Smearing bounds for an electron gas in three bands

Point charges Z fill space on a rigid background of charge density −3/(4πr_s³), with Coulomb forces, in Hartree units. We bound the ground-state energy per particle, ε, at r_s = 0.15, 1.5, 15 and 60.

Species | Fixed share | Z | Principal masses | Statistics
A | 0.3 | 1 | 1, 1, 5 | Fermi, six flavours
B | 0.3 | 1 | 3 | Fermi, two flavours
C | 0.4 | 1 | 4, 4, 8 | Fermi, eight flavours

Bounds are rounded outwards (lower ones down, upper ones up) unless marked ≈, and each species' trial energy is rounded up. Gaps come from the printed numbers.

Following Lieb and Narnhofer, smear each charge over a radius R, with a share Q(y) of it within yR. By Newton's theorem that lowers the repulsion, and with the self-energies Z²α/R added the electrostatic energy is positive. Here α = (1 + ∫₀¹Q²/y² dy)/2. The background costs ZβR²/(2r_s³) more, with β = ∫₀¹y² dQ. The best R = r_s∛(Zα/β) bounds the potential energy by −cZ^(5/3)/r_s, where c = (3/2)∛(α²β).

(a) The density ∝ (1 + y³)(1 − y⁴) has Q = (35/27)y³ + (35/54)y⁶ − (5/9)y⁷ − (7/18)y¹⁰, so Q²/y² = (1225/729)y⁴ + (1225/729)y⁷ − (350/243)y⁸ + (1225/2916)y¹⁰ − (140/81)y¹¹ + (25/81)y¹² − (245/486)y¹⁴ + (35/81)y¹⁵ + (49/324)y¹⁸. Then 2α = 1 + 245/729 + 1225/5832 − 350/2187 + 1225/32076 − 35/243 + 25/1053 − 49/1458 + 35/1296 + 49/6156 = 124103483/95073264, and β = 7/9 + 35/72 − 35/81 − 35/108 = 329/648. So ∛(α/β) = 1.087 and c ≤ 0.9004.

(b) The density ∝ (1 + 2y)(1 − y)/y has Q = (3/2)y² + y³ − (3/2)y⁴, so Q²/y² = (9/4)y² + 3y³ − (7/2)y⁴ − 3y⁵ + (9/4)y⁶. Then 2α = 1 + 3/4 + 3/4 − 7/10 − 1/2 + 9/28 = 227/140, and β = 3/4 + 3/5 − 1 = 7/20. So ∛(α/β) = 1.323 and c ≤ 0.9191.

(c) The density ∝ y²(1 + 5y²)(1 − y⁵) has Q = (84/167)y⁵ + (300/167)y⁷ − (42/167)y¹⁰ − (175/167)y¹², so Q²/y² = (7056/27889)y⁸ + (50400/27889)y¹⁰ + (90000/27889)y¹² − (7056/27889)y¹³ − (54600/27889)y¹⁵ − (105000/27889)y¹⁷ + (1764/27889)y¹⁸ + (14700/27889)y²⁰ + (30625/27889)y²². Then 2α = 1 + 784/27889 + 50400/306779 + 90000/362557 − 504/27889 − 6825/55778 − 17500/83667 + 1764/529891 + 700/27889 + 30625/641447 = 12205401775/10456868994, and β = 60/167 + 700/501 − 35/167 − 150/167 = 325/501. So ∛(α/β) = 0.9654 and c ≤ 0.9069.

The uniform ball has α = β = 3/5 and c = 9/10, the best of these. Ideal Fermi seas, with the masses' geometric mean, bound the kinetic energy by (0.3 × 0.13922 + 0.3 × 0.16506 + 0.4 × 0.047236)/r_s² ≈ 0.11018/r_s². From above, fermions take the best of a Fermi sea, a polarized one and a polarized determinant of Gaussians on a bcc lattice. The species are either mixed but independent, or apart in neutral domains, and the table has each one's energy per particle.

r_s | 0.15 | 1.5 | 15 | 60
ε ≥, (a) | −1.106 | −0.5513 | −0.05954 | −0.01498
ε ≥, (b) | −1.231 | −0.5638 | −0.06079 | −0.01529
ε ≥, (c) | −1.150 | −0.5557 | −0.05998 | −0.01509
ε ≥, uniform balls | −1.104 | −0.5511 | −0.05952 | −0.01497
A mixed | 4.846 (sea) | −0.0723 (sea) | −0.02788 (crystal) | −0.00848 (crystal)
B mixed | 5.292 (sea) | −0.1411 (polarized) | −0.03181 (crystal) | −0.00897 (crystal)
C mixed | 0.697 (sea) | −0.2063 (crystal) | −0.03654 (crystal) | −0.01006 (crystal)
ε ≤, mixed | 3.321 | −0.1465 | −0.03252 | −0.00925
A apart | 11.802 (sea) | −0.0624 (sea) | −0.03766 (crystal) | −0.01216 (crystal)
B apart | 13.316 (sea) | −0.1417 (sea) | −0.04482 (crystal) | −0.01306 (crystal)
C apart | 1.964 (sea) | −0.2261 (polarized) | −0.04792 (crystal) | −0.01345 (crystal)
ε ≤, apart | 8.321 | −0.1516 | −0.04391 | −0.01294
best gap/(0.9/r_s) | 74% | 67% | 26% | 14%

With each species in its own neutral domain, the kinetic bound becomes 0.23849/r_s², so ε ≥ 4.599 at r_s = 0.15. That exceeds the upper bound, so there they don't separate in that way.